Do the charges −1, −1 and 3/2 bind at masses 1, 1/4 and 1/4?

In the 3D continuum (ħ = 1), three particles with masses 1, 1/4 and 1/4 and charges −1, −1 and 3/2 have
H = p₁²/2 + 2p₂² + 2p₃² + 1/r₁₂ − 3/(2r₁₃) − 3/(2r₂₃).
E is the bottom of the spectrum at zero total momentum, with no exchange symmetry imposed.

Final and intermediate bounds are rounded outwards (lower ones down, upper ones up), with their coefficients rounded in the safe direction. Percentages come from the printed numbers.

1. The threshold. The atom 13 has reduced mass 0.2 and energy −0.225 and the atom 23 has reduced mass 1/8 and energy −9/64, so binding means E < −0.225. Far away, particle 2 feels −1/(2r), which guarantees some binding but not how much.

2. One exponential. Any state's mean energy bounds E from above. Put r₁₂ = x + y, r₁₃ = x + z, r₂₃ = y + z, with volume r₁₂r₁₃r₂₃ dx dy dz. For the weight exp(−αx − βy − γz), let Π = αβγ. In units of 1/Π³, the overlap (the integral of 1) is 2(α + β + γ)(αβ + αγ + βγ) − 4Π, and the integral of 1/r₁₂ is 2α²β² + (α + β + γ)Π. By parts, ψ = e^(−F) has ⟨p²⟩ = ⟨∇²F⟩/2. Between two exponentials with exponents a, b and a′, b′ at a particle, its p² gives (a + b)(a′ + b′) − (ab′ + a′b)(1 − cos θ), with θ the angle there, and the integral of 1 − cos θ₁ is 4α²(β + γ). Take ψ = exp(−r₁₂/2 − 9r₁₃/2 − r₂₃).
ψ² has (α, β, γ) = (10, 3, 11), Π = 330 and overlap 2·24·173 − 4·330 = 6984. 1/r₁₂ gives 2·30² + 7920 = 9720, 1/r₁₃ gives 2·110² + 7920 = 32120 and 1/r₂₃ gives 2·33² + 7920 = 10098.
Then p₁² gives (1/2)·9720 + (9/2)·32120 = 149400, p₂² gives (1/2)·9720 + 10098 = 14958 and p₃² gives (9/2)·32120 + 10098 = 154638. The kinetic energy is (1/2)·149400 + 2·14958 + 2·154638 = 413892 and the net attraction is −9720 + (3/2)·32120 + (3/2)·10098 = 53607.
Multiplying the exponents by λ gives ⟨H⟩ ≤ 59.2629λ² − 7.67568λ. At λ ≈ 0.06476, E ≤ −7.67568²/(4·59.2629) ≤ −0.24853. That is 10.5% below −0.225.

3. Two exponentials. Take ψ = φ + χ/2, with φ = exp(−r₁₂ − 7r₁₃ − r₂₃) and χ = exp(−4r₁₃ − 6r₂₃).
φ² has (α, β, γ) = (16, 4, 16), Π = 1024 and overlap 2·36·384 − 4·1024 = 23552. 1/r₁₂ gives 2·64² + 36864 = 45056, 1/r₁₃ gives 2·256² + 36864 = 167936 and 1/r₂₃ gives 2·64² + 36864 = 45056.
Then p₁² gives 45056 + 7·167936 = 1220608, p₂² gives 45056 + 45056 = 90112 and p₃² gives 7·167936 + 45056 = 1220608. The kinetic energy is (1/2)·1220608 + 2·90112 + 2·1220608 = 3231744 and the net attraction is −45056 + (3/2)·167936 + (3/2)·45056 = 274432.
φχ has (α, β, γ) = (12, 8, 18), Π = 1728 and overlap 2·38·456 − 4·1728 = 27744. 1/r₁₂ gives 2·96² + 65664 = 84096, 1/r₁₃ gives 2·216² + 65664 = 158976 and 1/r₂₃ gives 2·144² + 65664 = 107136. The three 1 − cos θ give 14976, 7680 and 25920.
Then p₁² gives 32·27744 − 4·14976 = 827904, p₂² gives 12·27744 − 6·7680 = 286848 and p₃² gives 80·27744 − 46·25920 = 1027200. The kinetic energy is (1/2)·827904 + 2·286848 + 2·1027200 = 3042048 and the net attraction is −84096 + (3/2)·158976 + (3/2)·107136 = 315072.
χ² has (α, β, γ) = (8, 12, 20), Π = 1920 and overlap 2·40·496 − 4·1920 = 32000. 1/r₁₂ gives 2·96² + 76800 = 95232, 1/r₁₃ gives 2·160² + 76800 = 128000 and 1/r₂₃ gives 2·240² + 76800 = 192000.
Then p₁² gives 4·128000 = 512000, p₂² gives 6·192000 = 1152000 and p₃² gives 4·128000 + 6·192000 = 1664000. The kinetic energy is (1/2)·512000 + 2·1152000 + 2·1664000 = 5888000 and the net attraction is −95232 + (3/2)·128000 + (3/2)·192000 = 384768.
Relative to φ², the other two have the weights (16/27)³ ≈ 0.2080984 and (1/4)·(8/15)³ ≈ 0.03792593. The sums are about 30539.1 for the norm, 4088100 for the kinetic energy and 354591 for the attraction.
Multiplying the exponents by λ gives ⟨H⟩ ≤ 133.865λ² − 11.6110λ. At λ ≈ 0.04337, E ≤ −11.6110²/(4·133.865) ≤ −0.25177.

Result: E ≤ −0.25177. The system is bound by at least 0.25177 − 0.225 = 0.02677, or about 11.9% of the atom's binding energy. A large basis gives −0.25538 (uncertified), so the proof finds about 88% of the binding.
Step 3's state has ⟨1/r₁₂⟩ ≤ 0.0940, ⟨1/r₁₃⟩ ≈ 0.292 and ⟨1/r₂₃⟩ ≈ 0.106. So it stays below −0.225 while the coefficient of 1/r₁₂ is under 1 + 0.02677/0.0940 ≥ 1.28.

Second case. Three particles with masses 1, 1/4 and 1/4 and charges −1, −1.05 and 3/2 have
H = p₁²/2 + 2p₂² + 2p₃² + 1.05/r₁₂ − 3/(2r₁₃) − 1.575/r₂₃.

1. The threshold. The atom 13 has reduced mass 0.2 and energy −0.225 and the atom 23 has reduced mass 1/8 and energy −3969/25600, so binding means E < −0.225. Far away, particle 2 feels −0.525/r, which guarantees some binding but not how much.

2. One exponential. Take ψ = exp(−r₁₂/2 − 5r₁₃ − 3r₂₃/2).
ψ² has (α, β, γ) = (11, 4, 13), Π = 572 and overlap 2·28·239 − 4·572 = 11096. 1/r₁₂ gives 2·44² + 16016 = 19888, 1/r₁₃ gives 2·143² + 16016 = 56914 and 1/r₂₃ gives 2·52² + 16016 = 21424.
Then p₁² gives (1/2)·19888 + 5·56914 = 294514, p₂² gives (1/2)·19888 + (3/2)·21424 = 42080 and p₃² gives 5·56914 + (3/2)·21424 = 316706. The kinetic energy is (1/2)·294514 + 2·42080 + 2·316706 = 864829 and the net attraction is −1.05·19888 + (3/2)·56914 + 1.575·21424 = 98231.4.
Multiplying the exponents by λ gives ⟨H⟩ ≤ 77.9407λ² − 8.85286λ. At λ ≈ 0.05679, E ≤ −8.85286²/(4·77.9407) ≤ −0.25138. That is 11.7% below −0.225.

3. Two exponentials. Take ψ = φ + 2χ/3, with φ = exp(−r₁₂ − 7r₁₃ − r₂₃) and χ = exp(−4r₁₃ − 6r₂₃).
φ² has (α, β, γ) = (16, 4, 16), Π = 1024 and overlap 2·36·384 − 4·1024 = 23552. 1/r₁₂ gives 2·64² + 36864 = 45056, 1/r₁₃ gives 2·256² + 36864 = 167936 and 1/r₂₃ gives 2·64² + 36864 = 45056.
Then p₁² gives 45056 + 7·167936 = 1220608, p₂² gives 45056 + 45056 = 90112 and p₃² gives 7·167936 + 45056 = 1220608. The kinetic energy is (1/2)·1220608 + 2·90112 + 2·1220608 = 3231744 and the net attraction is −1.05·45056 + (3/2)·167936 + 1.575·45056 = 275558.4.
φχ has (α, β, γ) = (12, 8, 18), Π = 1728 and overlap 2·38·456 − 4·1728 = 27744. 1/r₁₂ gives 2·96² + 65664 = 84096, 1/r₁₃ gives 2·216² + 65664 = 158976 and 1/r₂₃ gives 2·144² + 65664 = 107136. The three 1 − cos θ give 14976, 7680 and 25920.
Then p₁² gives 32·27744 − 4·14976 = 827904, p₂² gives 12·27744 − 6·7680 = 286848 and p₃² gives 80·27744 − 46·25920 = 1027200. The kinetic energy is (1/2)·827904 + 2·286848 + 2·1027200 = 3042048 and the net attraction is −1.05·84096 + (3/2)·158976 + 1.575·107136 = 318902.4.
χ² has (α, β, γ) = (8, 12, 20), Π = 1920 and overlap 2·40·496 − 4·1920 = 32000. 1/r₁₂ gives 2·96² + 76800 = 95232, 1/r₁₃ gives 2·160² + 76800 = 128000 and 1/r₂₃ gives 2·240² + 76800 = 192000.
Then p₁² gives 4·128000 = 512000, p₂² gives 6·192000 = 1152000 and p₃² gives 4·128000 + 6·192000 = 1664000. The kinetic energy is (1/2)·512000 + 2·1152000 + 2·1664000 = 5888000 and the net attraction is −1.05·95232 + (3/2)·128000 + 1.575·192000 = 394406.4.
Relative to φ², the other two have the weights (4/3)·(16/27)³ ≈ 0.2774645 and (4/9)·(8/15)³ ≈ 0.06742387. The sums are about 33407.54 for the norm, 4472796 for the kinetic energy and 390634.9 for the attraction.
Multiplying the exponents by λ gives ⟨H⟩ ≤ 133.886λ² − 11.6930λ. At λ ≈ 0.04367, E ≤ −11.6930²/(4·133.886) ≤ −0.25530.

Result: E ≤ −0.25530. The system is bound by at least 0.25530 − 0.225 = 0.0303, or about 13.5% of the atom's binding energy. A large basis gives −0.25951 (uncertified), so the proof finds about 88% of the binding.
Step 3's state has ⟨1/r₁₂⟩ ≤ 0.0978, ⟨1/r₁₃⟩ ≈ 0.288 and ⟨1/r₂₃⟩ ≈ 0.115. So it stays below −0.225 while the coefficient of 1/r₁₂ is under 1.05 + 0.0303/0.0978 ≥ 1.35.